Ground-state phase diagram of the Ising model on the chain

The infinite chain has a site at every integer x, and R is the distance between two sites. Each site has a spin σ = ±1, and H = Σ J σᵢσⱼ − Σ h σᵢ, counting each pair once, with couplings labelled by symmetry class.

class | R² | example | pairs per site
1 | 1 | 0 to 1 | 1
2 | 4 | 0 to 2 | 1

Bound the ground-state energy per site, E₀, for all real J₁, J₂ and h.

With spatial averages M = ⟨σ⟩ and C = ⟨σᵢσⱼ⟩, the energy per site is E = −hM + J₁C₁ + J₂C₂. An inequality that holds in every state of a small cluster can be averaged over all the cluster's symmetry images. That makes it a linear constraint on these moments in any configuration, periodic or not. Below, a, b, c, … are the values on a cluster's sites, in order, and brackets give the classes of their pairs. A star marks the image under reversal of all spins.

On the pair a at 0, b at 2 [in class 2], L₁ = ⟨(1−a)(1−b)⟩ = 1 − 2M + C₂ ≥ 0.
On the pair 0, 1 [in class 1], L₂ = ⟨(1−a)(1−b)⟩ = 1 − 2M + C₁ ≥ 0.
On the straight row a at 0, b at 1, c at 2 [ab, bc in class 1; ac in 2], ⟨(a−b+c)²⟩ = 3 − 4C₁ + 2C₂ ≥ 1, as the sum is odd, so L₃ = 1 − 2C₁ + C₂ ≥ 0.
On the sites of L₃, (a+b+c)² ≥ 1 gives L₄ = 1 + 2C₁ + C₂ ≥ 0.

These and their starred images, with the obvious 1 − C₂ ≥ 0, enclose a polytope with 6 vertices, listed here up to reversal. As E is linear, its least value at a vertex bounds E₀ from below.

vertex | k with Lₖ = 0 | M | C₁ | C₂ | E
I | 1, 2, 3 | 1 | 1 | 1 | J₁ + J₂ − h
II | 2, 2*, 4 | 0 | −1 | 1 | J₂ − J₁
III | 1, 2, 4 | 1/3 | −1/3 | −1/3 | (−J₁ − J₂ − h)/3
IV | 1, 1*, 3, 4 | 0 | 0 | −1 | −J₂

Periodic structures realize these:
I: σ = +1 everywhere.
II: σ = −1 only where x ≡ 0 mod 2 (2-site cell).
III: σ = −1 only where x ≡ 0 mod 3 (3-site cell).
IV: σ = −1 only where x ≡ 0, 1 mod 4 (4-site cell).

As all 6 are realized, the bound is always exact. A realized vertex is a ground state wherever no adjacent vertex (in brackets) is lower:
I: h ≥ 0 (I*), h ≥ 2J₁ (II), h ≥ 2J₁ + 2J₂ (III), h ≥ J₁ + 2J₂ (IV).
II: 2J₁ ≥ h (I), 2J₁ + h ≥ 0 (I*), 2J₁ ≥ 4J₂ + h (III), 2J₁ + h ≥ 4J₂ (III*).
III: 2J₁ + 2J₂ ≥ h (I), 4J₂ + h ≥ 2J₁ (II), J₁ + h ≥ 2J₂ (IV).
IV: J₁ + 2J₂ ≥ h (I), J₁ + 2J₂ + h ≥ 0 (I*), 2J₂ ≥ J₁ + h (III), 2J₂ + h ≥ J₁ (III*).

The last table starts from the box in which each moment has its own range, and admits the Lₖ by cluster size. It counts the region's vertices and those that a structure realizes. The searches whose results were kept took under 0.01 s, with candidate clusters and inequalities already listed.

inequalities | vertices | realized | relative volume
none | 8 | 2 | 4.50
up to 2 sites | 5 | 3 | 1.50
up to 3 sites | 6 | 6 | 1.00